Ground state of 21 particles with the Yukawa repulsion exp(−2r)/r in a 3D harmonic trap

21 identical classical particles move in 3 dimensions, each with the energy U = ρ²/2 at distance ρ from the centre. Each of the 210 pairs adds v = exp(−2r)/r, with r the straight-line distance. Enclose the lowest energy E₀ over all configurations.

Bounds are rounded outwards (lower ones down, upper ones up). Gaps come from the printed bounds, and shares of the gap are rounded so that they add up.

The tangent in r² at r = 1.57 gives v ≥ 0.084635 − 0.023152r² (rounded outwards). As Σ_pairs r² ≤ 21 Σρ², each particle is left with U − 0.486192ρ² ≥ 0, and E₀ ≥ 17.77.

The best of 600 numerical descents (point group C2v), with its particles grouped by ρ, and with distances and energies from the unrounded positions:
particles | ρ | nearest r | ΣU | Σv within
2 | 0.401 | 0.802 | 0.161 | 0.250
19 | 1.21 to 1.35 | 0.97 to 1.07 | 15.585 | 6.521
Pairs between rows add 2.475. The total, verified and rounded up, gives E₀ ≤ 24.992.

Let K(x, x′) = Σ_m K_m(ρ, ρ′) P_m(cos γ), with Legendre polynomials of the angle γ at the centre. If each K_m is a positive semidefinite form in a few functions of ρ, then Σ_ij K, with i = j included, is a sum of squares. Subtracting it and sharing the one-body terms among the pairs gives E₀ ≥ 210 min [v − 2K(x, x′) + W(x) + W(x′)] with W = [U − K(x, x)]/20. With functions adapted to the trial configuration above, a semidefinite program picks K at sampled positions, and the minimum is then bounded rigorously on small cells, and far out by the growth of U. Its dual, the relaxed optimum, is a pair distribution that no configuration need have. The table gives its (uncertified) particle count and mean ρ in zones cut midway between the rows above. Gaps are relative to 21a|v′(a)| = 8.83, with a = 0.985 the median nearest distance.
functions for m = 0, 1, … | relaxed optimum | lower bound | gap | seconds
3 1 1 1 | 1.53 at 0.56, 19.47 at 1.1 | 20.28 | 53% | 7.9
4 2 2 1 1 | 0.96 at 0.24, 20.04 at 1.21 | 23.74 | 14% | 6.7
5 3 2 2 2 1 1 | 2.15 at 0.41, 18.85 at 1.27 | 24.659 | 3.8% | 7.6
5 4 3 3 2 2 2 1 1 | 1.89 at 0.39, 19.11 at 1.27 | 24.871 | 1.4% | 10
6 5 4 4 3 3 2 2 1 1 1 0 1 | 1.94 at 0.39, 19.06 at 1.28 | 24.886 | 1.2% | 8.3

A harmonic costs nothing on a thin shell where its own sum vanishes. On the trial's largest row, the unrounded angles give Σ_ij P_m(cos γ) = 4×10⁻⁵, 0.08, 0.06, 0.3, 0.55, 2.38, 38.04, 71.19, 13.2, 3.13, 5.04, 6.82 for m = 1 to 12. Of the best kernel's gap of 0.106 (with shares from unrounded values), 26% is the trial's Σ_ij K, led by m = 6 (7%), m = 5 (5%), m = 4 (5%) and m = 9 (3%). Passing from sampled positions to whole cells loses 11%, and the rest is pairs above the minimum.

The number n of particles with ρ < 0.8125 is 2 in the trial and 1.94 in the best kernel's relaxed optimum. Once n is fixed, pairs with two, one or no particles there can have separate minima. For n = 2 a new kernel gives 1 × 0.124413 + 38 × 0.118541 + 171 × 0.118509 ≥ 24.894. One more kernel is made for n = 0 to 1 together and one for n = 3 to 21 together (19 s in all), and each n takes the best bound from any kernel, the earlier ones included:
n | E, at least
0 | 25.030
1 | 24.938
2 | 24.894
3 | 24.926
4 | 24.975
5 to 21 | 25.026
Bounds above 24.992 rule out all but n = 1 to 4 for a ground state. In all, 24.894 ≤ E₀ ≤ 24.992, a gap of 1.1% against the tangent's 82%.